Is there a bond in the 6hφ state of an electron and the charges 1.2 and 0.8?

An electron in ℝ³ has H = −½Δ − 1.2/r_A − 0.8/r_B in atomic units, with A and B fixed R apart. In ξ = (r_A+r_B)/R and η = (r_B−r_A)/R, the level that becomes 6h in the united atom, 6hφ, has axial angular momentum m = 3, no node in ξ and 2 nodes in η. With its energy E(R), does W = E + 0.96/R have a well, or dip under its limit at infinite R?

Bounds are rounded outwards (lower ones down, upper ones up), with the well's depth rounded down and distances after "good to" up. The percentage comes from the printed numbers.

4fφ, 5gφ and 6hφ never cross, so at large R they end at −9/200 (n = 4 on A), −18/625 (n = 5 on A) and −1/50 (n = 4 on B) (in a tie B's state is lower, as it feels the larger neighbour), 6hφ with parabolic numbers n₁ = 0, n₂ = 0. There W ≈ −1/50 − 6/(25R) + 225/R³ (uncertified), which attracts at long range through the charges 1.2 and −0.2 of the fragments.

With E = −2p²/R², 2r_Ar_B(H−E) is the sum of X = −∂(ξ²−1)∂ + 9/(ξ²−1) + p²(ξ²−1) − 2Rξ on ξ > 1 and Y = −∂(1−η²)∂ + 9/(1−η²) + p²(1−η²) − 0.4Rη on |η| < 1. X's lowest eigenvalue α and Y's third β grow with p and cancel at the level, so 6hφ lies above a trial energy exactly when α + β > 0 there. On Laguerre and Legendre series, X and Y are diagonal plus a sum of squares. Dropping the squares beyond a cut gives exact floors under α and β, and zeroing the coefficients beyond it gives ceilings.
An uncertified scan of the curve suggests three distances, and their energies the trial value W = −0.024, where p² = 0.48R + 0.012R²:
R = 40, p² ≈ 38.400: α ≥ −54.6 and β ≥ 55.4, so α + β ≥ 0.8.
R = 50, p² ≈ 54.000: α ≤ −66.8 and β ≤ 66.4, so α + β ≤ −0.4.
R = 60, p² ≈ 72.000: α ≥ −78.9 and β ≥ 79.2, so α + β ≥ 0.3.
So W is under −0.024 at 50 but above it at 40 and 60, and has a minimum between. Shorter cuts at N Laguerre and L Legendre terms show how many that takes:
N | L | W(40) ≥ | W(50) ≤ | W(60) ≥ | well? | time
2 | 4 | −0.04352 | −0.02209 | −0.06587 | undecided | 7 ms
2 | 6 | −0.02609 | −0.02394 | −0.03504 | undecided | 7 ms
2 | 8 | −0.02418 | −0.02416 | −0.02457 | undecided | 6 ms
3 | 10 | −0.02340 | −0.02426 | −0.02386 | yes | 5 ms

Closer triples narrow it. W(50) is at least 2.0×10⁻⁵ under W(48) and 3.0×10⁻⁵ under W(52). W(49.8) is at least 5.6×10⁻⁸ under W(49.6) and 4.6×10⁻⁷ under W(50). W(49.72) is at least 3.0×10⁻⁹ under W(49.7) and 2.2×10⁻⁹ under W(49.74). So a minimum lies within 0.02 of 49.72, where W ≤ −0.02426.

Here are more enclosures along 6hφ. The kinetic energy T, and W's slope, which the virial theorem gives as −(W+T)/R from unrounded values, are uncertified.
R | E | W + 1/50 | T | slope
30 | [−0.05125, −0.05124] | [0.00075, 0.00076] | 0.0402 | −0.00070
40 | [−0.04739, −0.04738] | [−0.00339, −0.00338] | 0.0317 | −0.00021
50 | [−0.04347, −0.04346] | [−0.00427, −0.00426] | 0.0241 | 4×10⁻⁶
62 | [−0.03921, −0.03920] | [−0.00373, −0.00371] | 0.0200 | 6.0×10⁻⁵
80 | [−0.03485, −0.03484] | [−0.00285, −0.00284] | 0.0200 | 3.6×10⁻⁵
120 | [−0.02993, −0.02992] | [−0.00193, −0.00192] | 0.0201 | 1.5×10⁻⁵
150 | [−0.02796, −0.02795] | [−0.00156, −0.00155] | 0.0201 | 9.9×10⁻⁶

To cover the gaps between these points, note that the product RE falls as R grows, with slope −T. So a floor under E at R keeps W ≥ −0.028 inwards as far as (RE + 0.96)/(−0.028):
E(150) ≥ −0.028 gives RW ≥ −3.24, good to 116.
E(116) ≥ −0.0303 gives RW ≥ −2.5548, good to 92.
E(92) ≥ −0.033 gives RW ≥ −2.076, good to 75.
E(75) ≥ −0.0359 gives RW ≥ −1.7325, good to 62.
E(62) ≥ −0.0393 gives RW ≥ −1.4766, good to 52.8.
E(52.8) ≥ −0.0424 gives RW ≥ −1.27872, good to 45.7.
E(45.7) ≥ −0.0452 gives RW ≥ −1.10564, good to 39.5.
E(39.5) ≥ −0.0476 gives RW ≥ −0.9202, good to 32.9.
E(32.9) ≥ −0.0502 gives RW ≥ −0.69158, good to 24.7.
E(24.7) ≥ −0.0531 gives RW ≥ −0.35157, good to 13.
E(13) ≥ −0.0555 gives RW ≥ 0.2385, good to 0.
That is 11 steps. W ≥ −0.025 takes 27 steps (0.2 s). W ≥ −0.02437 takes 67 steps (0.4 s).

So the least W for R ≤ 150 is in [−0.02437, −0.02426], a gap of 2.6% of the depth 0.00426 that comes next. 6hφ is bound by at least 0.00426 hartree (0.11 eV) against −1/50. Multiplying both charges by t, at R/t, multiplies E by t² and the repulsion by t³, so it stays bound for t < 1 + 0.00426×49.72/0.96, which is at least 1.22.